Is there a gap in a chain of 4 species with biased exchange?

Each site of an infinite chain has the states |0⟩, |1⟩, |2⟩, |3⟩, and H = Σhᵢ, where hᵢ acts on 2 consecutive sites as P₁ + P₂ + 3P₃ + 2P₄ + P₅ + P₆ + (1/4)P₇, with orthogonal projectors on
P₁: |01⟩ − 4|10⟩
P₂: |02⟩ − 2|20⟩
P₃: |03⟩ − 2|30⟩
P₄: |12⟩ − 2|21⟩
P₅: |13⟩ − 3|31⟩
P₆: 2|23⟩ − |32⟩
P₇: the span of |11⟩, |22⟩, |33⟩
Bound Δ, the infimum of the positive spectrum over all finite defects and domain walls between zero-energy states.

All bounds are rounded outwards (lower ones down, upper ones up). The percentage width comes from the printed bounds, as does the percentage after “at least”, which is rounded down.

The moves conserve the counts N(1), N(2) and N(3). Up to period 3, the repeating pattern on which no term acts is 0.

Upper bounds. H maps a finite defect in such patterns only to other shapes and positions of it, and any positive level among these is at least Δ (z is the Bloch phase per step, tried at ±1). A search of hundreds of defects for low levels gave these examples:
- …000 3 000… only hops, in steps of 1. On it 5H = 15 − 6z − 6z⁻¹. At z = 1 this is 3/5.
- …000 1 000… only hops, in steps of 1. On it 17H = 17 − 4z − 4z⁻¹. At z = 1 this is 9/17.
- …000 2 000… only hops, in steps of 1. On it 5H = 5 − 2z − 2z⁻¹. At z = 1 this is 1/5.

On 3 sites, h₁+h₂ splits the strings on which it acts into connected classes. Those with the lowest nonzero levels are:
002 020 200: [[1,−2,0], [−2,5,−2], [0,−2,4]]/5, eigenvalues 0, 3/5, 7/5
011 101 110: [[21,−16,0], [−16,68,−16], [0,−16,81]]/68, characteristic polynomial 4624x³ − 11560x² + 8125x − 1317, eigenvalues 0.231, 0.902, 1.37
022 202 220 (and 2 more with this spectrum): [[9,−8,0], [−8,20,−8], [0,−8,21]]/20, characteristic polynomial 400x³ − 1000x² + 661x − 93, eigenvalues 0.192, 0.804, 1.50
033 303 330: [[17,−24,0], [−24,60,−24], [0,−24,53]]/20, characteristic polynomial 400x³ − 2600x² + 3949x − 687, eigenvalues 0.199, 2.01, 4.29
111 (and 2 more with this spectrum): 1/2
112 121 211 (and 1 more with this spectrum): [[13,−16,0], [−16,40,−16], [0,−16,37]]/20, characteristic polynomial 400x³ − 1800x² + 1969x − 322, eigenvalues 0.198, 1.41, 2.90
113 131 311 (and 1 more with this spectrum): [[7,−6,0], [−6,20,−6], [0,−6,23]]/20, characteristic polynomial 400x³ − 1000x² + 689x − 107, eigenvalues 0.219, 0.863, 1.42

A short certificate, checked exactly, is M = {h₁,h₂} + ΣᵢΣ_P aᵢ(P) g(P) Pᵢ ≥ 0, where h = Σg(P) P:
projector | g | a₁, a₂ | g − Σa
P₁ | 1 | 0.7, 0.25 | 0.05
P₂ | 1 | 0.6, 0.35 | 0.05
P₃ | 3 | 1.9, 1.05 | 0.05
P₄ | 2 | 1, 0.95 | 0.05
P₅, P₆ | 1 | 0.5, 0.45 | 0.05
P₇ | 1/4 | 0.1, 0.1 | 0.05
The anticommutators have total weight 1 at distance 1, as in H², and farther terms commute and have products ≥ 0. So the translates of M add up to at most H² − 0.05H, and Δ ≥ 0.05.

Lower bounds. Let εₘ be the least nonzero level of m consecutive terms with open ends. Terms more than 1 apart commute, so their products are ≥ 0, and ‖h‖ ≤ 3. Squaring the block and adding its translates, as Knabe did, then gives Δ ≥ (mεₘ − 3)/(m − 1), which no length below makes positive. More flexibly, a semidefinite program makes Σᵢⱼhᵢhⱼ/(m − |i − j|) − γΣhᵢ/m + Y⊗1 − 1⊗Y ≥ 0 on the block, where Y acts on the excited states of m − 1 terms, within each class of strings that they connect. Over all translates Y cancels and only distant products are missing, so H² ≥ γH and Δ ≥ γ.
m | largest matrix | εₘ ≥ | in the class of | unknowns in Y | γ | seconds
2 | 6 | 0.1923 | 022 | 9 | 0.114 | 0.08
3 | 24 | 0.1570 | 0233 | 126 | 0.199999 | 0.2
4 | 60 | 0.1473 | 00233 | – | not run | 0.08
5 | 180 | 0.1445 | 000233 | – | not run | 0.3

What mattered at m = 3. Each version of that inequality is limited by a worst block state (uncertified), whose products at distance 0, 1, … add up to about the best γ, in units of its energy. With Y = 0 it has 10, 75, 15% of its energy on successive terms, whereas Y forces equal shares.
version | % of its energy in the leading parts of h | products by distance | γ
Y = 0 | P₇: 88, P₆: 8, P₃: 3, P₂: 1 | 0.4039, −0.3458, 0.0017 | 0.0597
no products beyond distance 1 | P₇: 89, P₅: 4, P₁: 2, P₄: 2, the rest: 3 | 0.358, −0.170 | 0.187
full | P₂: 100 | 1.000, −0.800, ≈0 | 0.199999

So 0.199999 ≤ Δ ≤ 1/5, a width of under 0.001% of the upper bound. The level ε₅ ≤ 0.1446, with <1, 1, 9, 79, 11% of its energy on successive terms, lies at least 27% below Δ: the ends put it inside the bulk gap.